Stability against breakup of charges (−1, −1, +2, −1) of masses (1.5, 1.5, 1, 1) in a plane

Four point charges move in a continuous plane, with H = Σ pᵢ²/2mᵢ + Σᵢ<ⱼ qᵢqⱼ/rᵢⱼ and ħ = 1. Particles 1 to 4 have charges −1, −1, +2, −1 and masses 1.5, 1.5, 1, 1. E is the bottom of the spectrum, at zero total momentum, with identical particles symmetric in space. Labels such as 13 name groups of particles. Is there a bound state, and by how much?

All bounds are rounded outwards (lower ones down, upper ones up), with T and the required −V rounded up. Percentages come from the printed numbers and, except the first trial function's, are rounded down.

By the HVZ theorem the continuum starts at the lowest breakup into two fragments. A trial energy proves binding only against lower bounds on those. A fragment with no attraction counts as 0, and a pair with attraction −g/r and ν = 1/mᵢ + 1/mⱼ has −2g²/ν. Triples are bounded below by a verified local energy (Barta) or by their pairs. Upper bounds come from Gaussians or from their own breakups. Rounded outwards:
13, 23: g = 2, ν = 5/3, energy −4.8
34: g = 2, ν = 2, energy −4
123: [−7.3802, −7.3398], at least 52% below its pair 13
134, 234: [−6.7344, −6.7031], at least 39% below its pair 13

The breakups, up to symmetry, are:
fragments | their charges | energy
123 + 4 | 0, −1 | [−7.3802, −7.3398]
134 + 2 | 0, −1 | [−6.7344, −6.7031]
13 + 24 | +1, −2 | −4.8
12 + 34 | −2, +1 | −4
124 + 3 | −3, +2 | 0
The lowest is 123 + 4.

A first trial function is exp(−Σ aᵢⱼrᵢⱼ²), with a₁₃ = a₂₃ = 1.5, a₃₄ = 0.011 and the rest zero. Its kinetic energy is Σaν ≈ (2 × 1.5 × 5/3 + 0.011 × 2) ≈ 5.02. Each ⟨1/r⟩ is √(2π/Ω), where Ω is the pair's resistance in a network of conductances aᵢⱼ: Ω₁₂ = 1.333, Ω₁₃ = Ω₂₃ = 0.6667, Ω₁₄ = Ω₂₄ = 91.58, Ω₃₄ = 90.91. The potential energy is 2.171 − 4 × 3.070 + 2 × 0.2619 − 2 × 0.2629 ≈ −10.11. The total, about −5.09, is 31% short of −7.3802.

Sums of such Gaussians, symmetrized and with every aᵢⱼ locally optimized as a random search adds terms, under a growing cap on their widths, give in ball arithmetic the upper bounds U. Margins are relative, and rounded down.
Gaussians | U | margin below −7.3802 | below −7.3398 (no proof) | seconds
1 | −6.05 | −18.1% | −17.6% | 0.04
3 | −7.16 | −2.99% | −2.45% | 0.1
8 | −7.38 | −0.00271% | 0.547% | 0.3
20 | −7.5432 | 2.20% | 2.77% | 0.7
60 | −7.5738 | 2.62% | 3.18% | 1.8
200 | −7.5764 | 2.65% | 3.22% | 9.7

U first passes −7.3802 with 20 Gaussians. The system is bound, by at least 0.196. A separate splitting of H into triples gives E ≥ −8.158, so the binding energy is at most 0.819.

In the last trial state (⟨1/r⟩ is rounded so as to raise the energy, and ⟨r⟩ is uncertified):
pairs | qᵢqⱼ | ⟨1/r⟩ | ⟨r⟩ | ⟨r⟩ of the pair alone
12 | +1 | 2.0942 | 0.788 | –
13, 23 | −2 | 3.8852 | 0.562 | 0.417
14, 24 | +1 | 1.3990 | 1.26 | –
34 | −2 | 2.2519 | 1.09 | 0.500
Its potential energy is thus V ≤ −15.152, and its kinetic energy is found to be T ≤ 2.0496/m₁ + 2.0496/m₂ + 4.0937/m₃ + 0.75006/m₄. For other masses the same state, best dilated, gives E ≤ −V²/(4T). That proves binding if it's below each breakup whose fragments don't have opposite charges, since a 1/r tail binds any that do. For a fragment of three or more, lighter particles keep the lower bound, and ones f times as heavy at worst multiply it by f. For example:
change | T | E ≤ | those breakups ≥ | verdict
m₁ × 0.8 | 7.9182 | −7.248 | −7.381 (123 + 4) | undecided
m₁ × 1.25 | 7.3033 | −7.858 | −9.226 (123 + 4) | undecided
m₃ × 0.8 | 8.6000 | −6.673 | −7.381 (123 + 4) | undecided
m₃ × 1.25 | 6.7579 | −8.493 | −9.226 (123 + 4) | undecided
m₄ × 0.8 | 7.7641 | −7.392 | −7.381 (123 + 4) | bound
m₄ × 1.25 | 7.4266 | −7.728 | −8.418 (1 + 234) | undecided
m₁ and m₂ × 0.8 | 8.2598 | −6.948 | −7.381 (123 + 4) | undecided
m₁ and m₂ × 1.25 | 7.0300 | −8.164 | −9.226 (123 + 4) | undecided
At the original masses it's enough that −V ≥ 14.956 > √(4 × 7.5766 × 7.3802). The repulsions add up to at most 4.893 and can only raise thresholds, so they could all be 4.0% stronger.